Bounds on LiH₂³⁺ (line, R = 2.5 bohr) carried over from other molecules

Two electrons move in the continuum around fixed nuclei: H(1), Li and H(2) lie on a line in that order, with spacing R, where R = 2.5. In atomic units Ĥ = h₁ + h₂ + 1/r₁₂, with h = −∇²/2 − 1/r_H(1) − 3/r_Li − 1/r_H(2). Energies omit the nuclear repulsion, 2·3/2.5 + 1/5 = 2.6. The point group is D∞h, of whose rotations about the z axis only multiples of 45° are used to sort the states. How well do certified results for other charges and sizes bound the energy E of its lowest singlet and triplet, with no new integral?

Bounds are rounded outwards (lower ones down, upper ones up), with L/κ and its weighted sum rounded down. Percentages come from the printed numbers.

Let another molecule have the certified lower bound L, and fit on some of these centres when enlarged κ times. Scaling gives κT − ΣZ/r + 1/r₁₂ ≥ L/κ with its charges Z, where T is the kinetic energy. Averaging over equivalent placings shares those charges out. From a library of solved molecules of comparable charge and size, a linear program picks some, with weights w that use no more repulsion than Ĥ has (Σw ≤ 1), and leave a share t = 1 − Σwκ ≥ 0 of T. If charges totalling z are missing once w is rounded down, they and tT are bounded like a hydrogenic atom, which costs z²/t for singlets and 5z²/(8t) for triplets. Then E is at least Σ wL/κ less that cost. Each row names a molecule, its charges and the centres that it is put on, and κ is the first two centres' distance here over that in the molecule (rounded up if irrational). The linear program is run with molecules of up to two and then three centres, and a run is left out if it closes under a tenth of the remaining gap to the direct upper bound below.

singlets of diatomics | L | κ | Z at H(1) | Z at Li | L/κ | w
LiHe³⁺ (3, 2) on Li, H(1) | −8.896 | 2.5/2.5 = 1 | 1 | 3 | −8.896 | 1
weighted sum |  | 1 | 1 | 3 | −8.8960 | 1

No charge is missing, so E ≥ −8.8960. From above, the library's best singlet trial function for this shape, that of BHeH⁶⁺ (2, 5, 1) on H(1), Li, H(2), with κ = 5/3, has T ≤ 22.017, 1/r₁₂ ≤ 2.813 and Σ1/r ≥ 1.338 at H(1), 9.371 at Li and 1.330 at H(2), so E ≤ 22.017/(5/3)² + (2.813 − 1.338 − 3·9.371 − 1.330)/(5/3) ≤ −8.854.

triplets of diatomics | L | κ | Z at H(1) | Z at Li | L/κ | w
LiHe³⁺ (3, 2) on Li, H(1) | −8.111 | 2.5/2.5 = 1 | 1 | 3 | −8.111 | 1
weighted sum |  | 1 | 1 | 3 | −8.1110 | 1

No charge is missing, so E ≥ −8.1110.

triplets of up to three centres | L | κ | Z at H(1) | Z at Li | L/κ | w
BeH₂⁴⁺ (1, 4, 1) on H(1), Li, H(2) | −11.418 | 2.5/2 = 1.25 | 1 | 4 | −9.135 | 0.6
LiHe₂⁵⁺ (2, 3, 2) on H(1), Li, H(2) | −10.056 | 2.5/2 = 1.25 | 2 | 3 | −8.045 | 0.2
weighted sum |  | 1 | 1 | 3 | −7.0900 | 0.8

No charge is missing, so E ≥ −7.0900. From above, the library's best triplet trial function for this shape, that of BHeH⁶⁺ (2, 5, 1) on H(1), Li, H(2), with κ = 5/3, has T ≤ 15.092, 1/r₁₂ ≤ 0.815 and Σ1/r ≥ 2.568 at H(1), 5.877 at Li and 1.050 at H(2), so E ≤ 15.092/(5/3)² + (0.815 − 2.568 − 3·5.877 − 1.050)/(5/3) ≤ −6.827.

Solving this system directly shows the losses. In brackets is each bound's distance from the direct upper bound, relative to the ionization energy (the ion's ground energy, from a separate trial function, less this level's upper bound: −5.300 + 8.880 = 3.580 for ¹Σg⁺, −5.300 + 6.865 = 1.565 for ³Σu⁺):

spin | direct enclosure | direct, without electron repulsion | carried lower bounds | carried upper bound
singlet | [−8.88096657, −8.88096307] | −10.604 (48%) | −8.8960 (0.42%) | −8.854 (0.75%)
triplet | [−6.8653087, −6.8652154] | −7.424 (36%) | −8.1110 (80%), −7.0900 (14%) | −6.827 (2.4%)

The carried bounds alone put the triplet at least 1.7640 above the singlet.